Bounds on the addition energy of a ring of 12 sites in the Hubbard model

The 12 sites have one orbital each, and the 12 bonds are 1–2–…–12 and 1–12. The Hamiltonian is H = −t Σ hᵢⱼ + U Σ nᵢ↑nᵢ↓, where hᵢⱼ = Σσ (c†ᵢσ cⱼσ + h.c.) hops along a bond. Here t = 1 and U = 2, so energies are in units of t.

E(N) is the lowest energy of this finite lattice model with N electrons and any spin. We bound Δ = E(12) + E(10) − 2E(11).

Bounds are rounded outwards (lower ones down, upper ones up). Differences and percentages come from the printed numbers.

The one-electron levels are ±2, ±1.732 (twice), ±1 (twice) and 0 (twice), so 11 free electrons leave an open shell, with one in the two orbitals at 0.

energy | N = 10 | N = 11 | N = 12 | second difference
free electrons | −14.928 | −14.928 | −14.928 | 0.000
least interaction energy | 0 | 0 | 0 | 0
best determinant found (upper bounds) | −10.761 | −10.007 | −9.337 | −0.084
Lanczos vector (upper bounds) | −11.471 | −10.727 | −10.041 | −0.058

The Lanczos vectors have spins 0, 1/2 and 0. To prove Δ < 0, a lower bound on E(11) must exceed the mean of its neighbours' upper bounds, −10.756. For each N we minimize ⟨H⟩ over moments for which ⟨A†B⟩ is a positive semidefinite matrix and ⟨A†(Σnᵢ − N)⟩ = 0, averaging over the 24 permutations of the sites that preserve H, and verify the dual solution in interval arithmetic. For N = 11 every multiplet has a member with total Sᶻ = ½, so that is fixed too. Rung 0 draws A and B from 1, cᵢσ, nᵢ, nᵢ↑nᵢ↓, cᵢ↑cᵢ↓ and the spins Sᵢ, and each later rung adds a family, all together with adjoints, spin-rotated images and i ↔ j.

rung | added | most moments | seconds | E(10) ≥ | E(11) ≥ | E(12) ≥ | Δ ≥ | Δ ≤
0 | – | 63 | 0.3 | −14.929 | −14.929 | −14.929 | −8.404 | 8.346
1 | nᵢ↓cᵢ↑ on the 12 sites | 87 | 0.3 | −12.009 | −11.482 | −10.807 | −1.362 | 1.452
2 | Sᶻᵢcⱼ↑ + S⁻ᵢcⱼ↓ on the 12 bonds | 162 | 0.4 | −11.724 | −11.154 | −10.390 | −0.660 | 0.796
3 | Sᶻᵢcₖ↑ + S⁻ᵢcₖ↓ on the 12 pairs i, k two bonds apart | 281 | 0.8 | −11.644 | −11.063 | −10.342 | −0.532 | 0.614
4 | c†ⱼ↓cᵢ↑cᵢ↓ on the 12 bonds | 427 | 1.3 | −11.637 | −11.054 | −10.336 | −0.519 | 0.596
5 | nᵢcⱼ↑ on the 12 bonds | 607 | 3.5 | −11.570 | −10.985 | −10.288 | −0.404 | 0.458
6 | c†ᵢσ cⱼσ′ and cᵢσ cⱼσ′ on the 12 bonds | 714 | 5.0 | −11.570 | −10.984 | −10.283 | −0.399 | 0.456

No rung decides the sign of Δ, which the trial states put at −0.058. The last brackets on the three energies are 0.099, 0.257 and 0.242 wide, which makes that on Δ 0.855 wide, or 1474% of the trial states' |Δ|.

Rung 6 gives these bounds when it is told less about the sector. With only the mean number fixed, it admits an equal mixture of 10 and 12 electrons, so no list of operators could prove Δ < 0.

rung 6 with | E(10) ≥ | E(11) ≥ | E(12) ≥ | Δ ≥ | Δ ≤
no condition on Sᶻ | −11.570 | −11.070 | −10.283 | −0.399 | 0.628
only ⟨Σnᵢ⟩ = N | −11.570 | −11.070 | −10.283 | −0.399 | 0.628

These are some of the last rung's uncertified moments, with the symmetry-averaged trial states' in brackets.

moment | N = 10 | N = 11 | N = 12
⟨n₁⟩ | 0.833 (0.833) | 0.917 (0.917) | 1.000 (1.000)
Σ⟨nᵢ↑nᵢ↓⟩ | 1.304 (1.392) | 1.551 (1.703) | 1.902 (1.977)

Around other electron numbers, rung 6 gives:

N | E(N) ≥ | E(N) ≤ | Δ ≥ | trial Δ | Δ ≤
7 | −10.587 | −10.400 | – | – | –
8 | −11.180 | −10.934 | −0.148 | 0.234 | 0.726
9 | −11.429 | −11.234 | −0.282 | 0.063 | 0.453
10 | −11.570 | −11.471 | 0.529 | 0.981 | 1.179
11 | −10.984 | −10.727 | −0.399 | −0.058 | 0.456
12 | −10.283 | −10.041 | 0.114 | 0.628 | 1.112
13 | −8.984 | −8.727 | −0.399 | −0.058 | 0.456
14 | −7.570 | −7.471 | 0.529 | 0.981 | 1.179
15 | −5.429 | −5.234 | – | – | –